Contact forces on a line: energy bounds for AAAAABB with masses 4 : 3

Particles on a continuous line, at zero total momentum, have H = Σpᵢ²/2mᵢ − Σgᵢⱼ δ(xᵢ − xⱼ), with ħ = 1, masses m_A = 4 and m_B = 3, and couplings g_AA = 2, g_AB = 1 and g_BB = 1. Like particles are bosons. Bound the bottom E of the spectrum of AAAAABB, and test its stability.

Bounds given as decimals are rounded outwards (lower ones down, upper ones up), and decimal values of ε down. Percentages come from the printed numbers.

Pairs. If the kinetic energy is shared out as Σaᵢⱼpᵢⱼ², with pᵢⱼ conjugate to xᵢ − xⱼ, each attractive pair contributes at least −g²/4a. With μ the reduced mass, the naive a = 1/(12μ) drops the pairs' overall motion, and Hall and Post's a = (mᵢ + mⱼ)/(2μΣm) does not. Their optimized version also mixes spectators' momenta into each pᵢⱼ (particles are numbered alphabetically). Percentages are gaps to the best upper bound, relative to its size.
The attractive pairs AA, AB and BB get a = (1/24, 7/144, 1/18) and E ≥ 10 × (−24) + 10 × (−36/7) − 9/2 = −4143/14 (146%), or a = (1/13, 49/624, 1/13) and E ≥ 10 × (−13) + 10 × (−156/49) − 13/4 ≥ −165.1 (37%). With p₁₂ = (p₁ − p₂)/2, p₁₆ = (p₁ − p₆)/2 + (1/5)(p₂ + p₃ + p₄ + p₅) + (1/6)p₇ and p₆₇ = (p₆ − p₇)/2, the shares can be a = (0.09143, 0.05950, 0.06884), rounded down, and E ≥ −155.1 (29%).

Orderings. Cut space into the orderings of the particles, and split each contact's g into shares y and y′ for the two orderings that meet there. In one ordering, give the particles numbers u that step up by y from left to right. Completing the squares |∂ᵢΨ + 2mᵢuᵢΨ|², with Σmu shifted to 0, absorbs those shares and leaves the energy ε = −2[Σmu² − (Σmu)²/Σm], so E ≥ min ε. One choice is y = g/2. Another is Barta's, 2mᵢuᵢ = −∂ᵢ ln ψ for ψ = exp(−Σκᵢⱼ|xᵢ − xⱼ|) with κ = μg, and then ε is ψ's local energy. Mirror images are counted together.
Here κ = 4 (AA), 12/7 (AB) and 3/2 (BB).
ordering | ε for y = g/2 | 2mu from ψ | its ε
AAAAABB | −7829/52 | −136/7, −80/7, −24/7, 32/7, 88/7, 99/14, 141/14 | −112.6
AAAABAB | −1559/13 | −136/7, −80/7, −24/7, 32/7, 51/14, 16, 141/14 | −118.8
AAAABBA | −6421/52 | −136/7, −80/7, −24/7, 32/7, 51/14, 93/14, 136/7 | −124.4
AAABAAB | −1466/13 | −136/7, −80/7, −24/7, 3/14, 8, 16, 141/14 | −3413/28
AAABABA | −1199/13 | −136/7, −80/7, −24/7, 3/14, 8, 93/14, 136/7 | −127.6
AAABBAA | −5717/52 | −136/7, −80/7, −24/7, 3/14, 45/14, 80/7, 136/7 | −130.3
AABAAAB | −1511/13 | −136/7, −80/7, −45/14, 0, 8, 16, 141/14 | −122.2
AABAABA | −1226/13 | −136/7, −80/7, −45/14, 0, 8, 93/14, 136/7 | −127.8
AABABAA | −83 | −136/7, −80/7, −45/14, 0, 45/14, 80/7, 136/7 | −3653/28
ABAAAAB | −1694/13 | −136/7, −93/14, −8, 0, 8, 16, 141/14 | −119.5
ABAAABA | −107 | −136/7, −93/14, −8, 0, 8, 93/14, 136/7 | −125.1
BAAAAAB | −155 | −141/14, −16, −8, 0, 8, 16, 141/14 | −113.9
Halving is limited by BAAAAAB, where u = (0, 1/2, 3/2, 5/2, 7/2, 9/2, 5) and E ≥ −2[240 − 65²/26] = −155 (29%). Barta's choice is limited by AABABAA, and gives E ≥ −3653/28 (8.5%).

Best shares. Maximizing min ε, with y + y′ ≥ g at each contact, is a convex problem, whose solution is rounded here. The last column compares its multipliers with the orderings' probabilities in the best one-term trial state, each rounded so that they add up to 1.
ordering | y | ε | probability
AAAAABB | 1, 1, 1, 1, −0.178, 0.5 | −120.4 | 0.154 / 0.158
AAAABAB | 1, 1, 1, 0.163, 1.178, −0.073 | −120.4 | 0.113 / 0.116
AAAABBA | 1, 1, 1, 0.126, 0.5, 1.073 | −120.4 | 0.068 / 0.067
AAABAAB | 1, 1, 0.5, 0.837, 1, −0.1 | −120.4 | 0.102 / 0.102
AAABABA | 1, 1, 0.467, 0.874, 0.244, 1.1 | −120.4 | 0.061 / 0.059
AAABBAA | 1, 1, 0.44, 0.5, 0.756, 1 | −120.4 | 0.053 / 0.050
AABAAAB | 1, 0.834, 0.5, 1, 1, −0.121 | −120.4 | 0.103 / 0.102
AABAABA | 1, 0.805, 0.533, 1, 0.218, 1.121 | −120.4 | 0.061 / 0.059
AABABAA | 1, 0.782, 0.56, 0.56, 0.782, 1 | −120.4 | 0.027 / 0.025
ABAAAAB | 1.166, 0.166, 1, 1, 1, −0.14 | −120.4 | 0.120 / 0.122
ABAAABA | 1.14, 0.195, 1, 1, 0.195, 1.14 | −120.4 | 0.035 / 0.035
BAAAAAB | −0.166, 1, 1, 1, 1, −0.166 | −120.4 | 0.103 / 0.105
So E ≥ −120.4, and with six decimals in y, E ≥ −120.366 (0.078%, 0.1 s).

Upper bounds. The state exp(−Σ c × gap between neighbours) is continuous if each rate c depends only on the two groups that the gap separates, and an ordering then has weight Π1/c, as does its mirror image.
Barta's ψ has c = 136/7 (A|AAAABB), 141/14 (B|AAAAAB), 216/7 (AA|AAABB), 365/14 (AB|AAAAB), 120/7 (BB|AAAAA), 240/7 (AAA|AABB), 477/14 (AAB|AAAB) and 208/7 (ABB|AAAA), and the weighted mean of its unrounded ε gives E ≤ −120.0. Rates (19, 11, 31, 26, 19, 34, 34, 30) give −120.137, and a sum of six such terms gives −120.272 (2.2 s).

Result. The same method bounds the fragments, whose energies are the break-up thresholds. For the whole cluster, −120.366 ≤ E ≤ −120.272. The thresholds obey E(AAAAAB) ≥ −97.634, E(AAAAA) + E(BB) ≥ −80.750, E(AAAABB) ≥ −67.087 and E(AAAAB) + E(AB) ≥ −52.297, and the rest are no lower than the last, so AAAAABB is stable by at least 22.